A ground-state bootstrap for a spin-½ chain with XZ and X terms

Each site n ∈ ℤ has a spin ½, with Pauli matrices Xₙ, Yₙ, Zₙ, and

H = Σₙ [XₙZₙ₊₁ + 1.5 Xₙ].

Without a trial state, bound ⟨XₙXₙ₊₂⟩ and the energy per site, e, in every translation-invariant ground state.

Bounds are rounded outwards (lower ones down, upper ones up). Widths and percentages come from the printed bounds.

A ground state is stationary and no local operator A can lower its energy, so ⟨[H, A]⟩ = 0 and ⟨A†[H, A]⟩ ≥ 0. Here

[H, Xₙ] = 2i(Xₙ₋₁Yₙ),
[H, Yₙ] = 2i(1.5Zₙ − Xₙ₋₁Xₙ + ZₙZₙ₊₁),
[H, Zₙ] = 2i(−1.5Yₙ − YₙZₙ₊₁).

A semidefinite program over locally translation-invariant density matrices on three spins gives only ⟨XₙXₙ₊₂⟩ ≥ −1. Each line adds one equation, or the real part of one inequality, rescaled and with its strings translated to the origin. It was picked for its gain and brevity, from up to 12 violated ones tried at that step. Its value at the previous optimum and the program's new bound follow. Any last steps that gained almost nothing are left out.
- A = 2Y₂ − 2iZ₂ + iX₁X₂: ⟨14X₁ + 8Z₁ + 17X₁Z₂ − 2X₁Y₂Y₃ + 2X₁Z₂Z₃⟩ ≤ −16 (was 0.00), and now ⟨XₙXₙ₊₂⟩ ≥ 0.526.
- A = Y₁X₂ − iZ₁X₂: ⟨3X₁ + X₁Z₂⟩ ≤ −3 (was −2.78), and now ⟨XₙXₙ₊₂⟩ ≥ 0.666.
- A = X₁Y₂: ⟨2X₁ − 3X₁Z₂ − 2X₁Y₂Y₃ − 2X₁Z₂Z₃⟩ = 0 (was 0.50), and now ⟨XₙXₙ₊₂⟩ ≥ 0.702.

Starting afresh from ⟨XₙXₙ₊₂⟩ ≤ 1:
- A = 2X₁ − 2iY₁X₂ − Z₁X₂: ⟨15X₁ + 16X₁Z₂ + 6Z₁X₂ + 16X₁X₃ + 4X₁X₂X₃⟩ ≤ −12 (was 16.00), and now ⟨XₙXₙ₊₂⟩ ≤ 0.850.
- A = Y₁: ⟨3Z₁ − 2X₁X₂ + 2Z₁Z₂⟩ = 0 (was −0.44), and now ⟨XₙXₙ₊₂⟩ ≤ 0.837.
- A = Y₁X₂: ⟨3Z₁X₂ − 2X₁X₂X₃⟩ = 0 (was 0.11), and now ⟨XₙXₙ₊₂⟩ ≤ 0.834.
- A = X₁ − 2iY₁X₂ − 2Z₁X₂: ⟨12X₁ + 5X₁Z₂ + 3Z₁X₂ + 4X₁X₃ + 2X₁X₂X₃⟩ ≤ −12 (was −11.76), and now ⟨XₙXₙ₊₂⟩ ≤ 0.825.

Starting afresh from e ≤ 1.768:
- A = 2Y₁Y₂ − iY₁Z₂ − iZ₁Y₂: ⟨12X₁ + 2Z₁ + 6X₁X₂ + 6X₁Z₂ + X₁Z₃ + 2X₁X₂Z₃ + 2X₁Z₂X₃⟩ ≤ −6 (was 20.61), and now e ≤ 0.045.
- A = Z₁ − 2iY₁X₂ − Z₁X₂: ⟨3X₁ − 3X₁X₂ + 5X₁Z₂⟩ ≤ −6 (was 3.12), and now e ≤ −1.412.
- A = X₁X₂ + 2iY₁X₂ + 2Z₁X₂: ⟨8X₁ − 3Z₁ − 2X₁X₂ + 6X₁Z₂ + 2Z₁Z₂⟩ ≤ −12 (was −9.68), and now e ≤ −1.665.

The state may be averaged over complex conjugation and over the Pauli strings that commute with H, which settles many equations. With the remaining ones that fit the window (for single strings A within it), and the inequalities of all A on k adjacent spins, the bounds are as follows. Widths are those of e, relative to the estimate |e| ≈ 1.76511 from the trial state below.

spins | k | equations | ⟨XₙXₙ₊₂⟩ | e | width / |e| | time
3 | 2 | 7 | 0.762 to 0.785 | −1.76530 to −1.750 | 0.87% | 0.09 s
4 | 3 | 28 | 0.78017 to 0.7823 | −1.76530 to −1.76509 | 0.012% | 0.6 s
5 | 3 | 121 | 0.78017 to 0.78046 | −1.76513 to −1.76509 | 0.0023% | 2 s
6 | 3 | 496 | 0.78041 to 0.78046 | −1.76513 to −1.76511 | 0.0011% | 34 s

A matrix-product state of bond dimension 8 has ⟨XₙXₙ₊₂⟩ = 0.78042 and proves e ≤ −1.76511. On five spins:

conditions | ⟨XₙXₙ₊₂⟩
equations only | −0.670 to 0.78046
equations, k = 1 | 0.722 to 0.78046
equations, k = 2 | 0.7794 to 0.78046
equations, k = 3 | 0.78017 to 0.78046
e ≤ −1.76511 only | 0.7777 to 0.7833
equations, k = 3, e ≤ −1.76511 | 0.78029 to 0.78046

The interval from commutators, of width 0.00029, is 19 times narrower than the one from the trial energy, of width 0.0056. Without a trial state, the best bounds are 0.78041 ≤ ⟨XₙXₙ₊₂⟩ ≤ 0.78046 and −1.76513 ≤ e ≤ −1.76511. They come from the first table's row for six spins. The programs' certificates are not printed.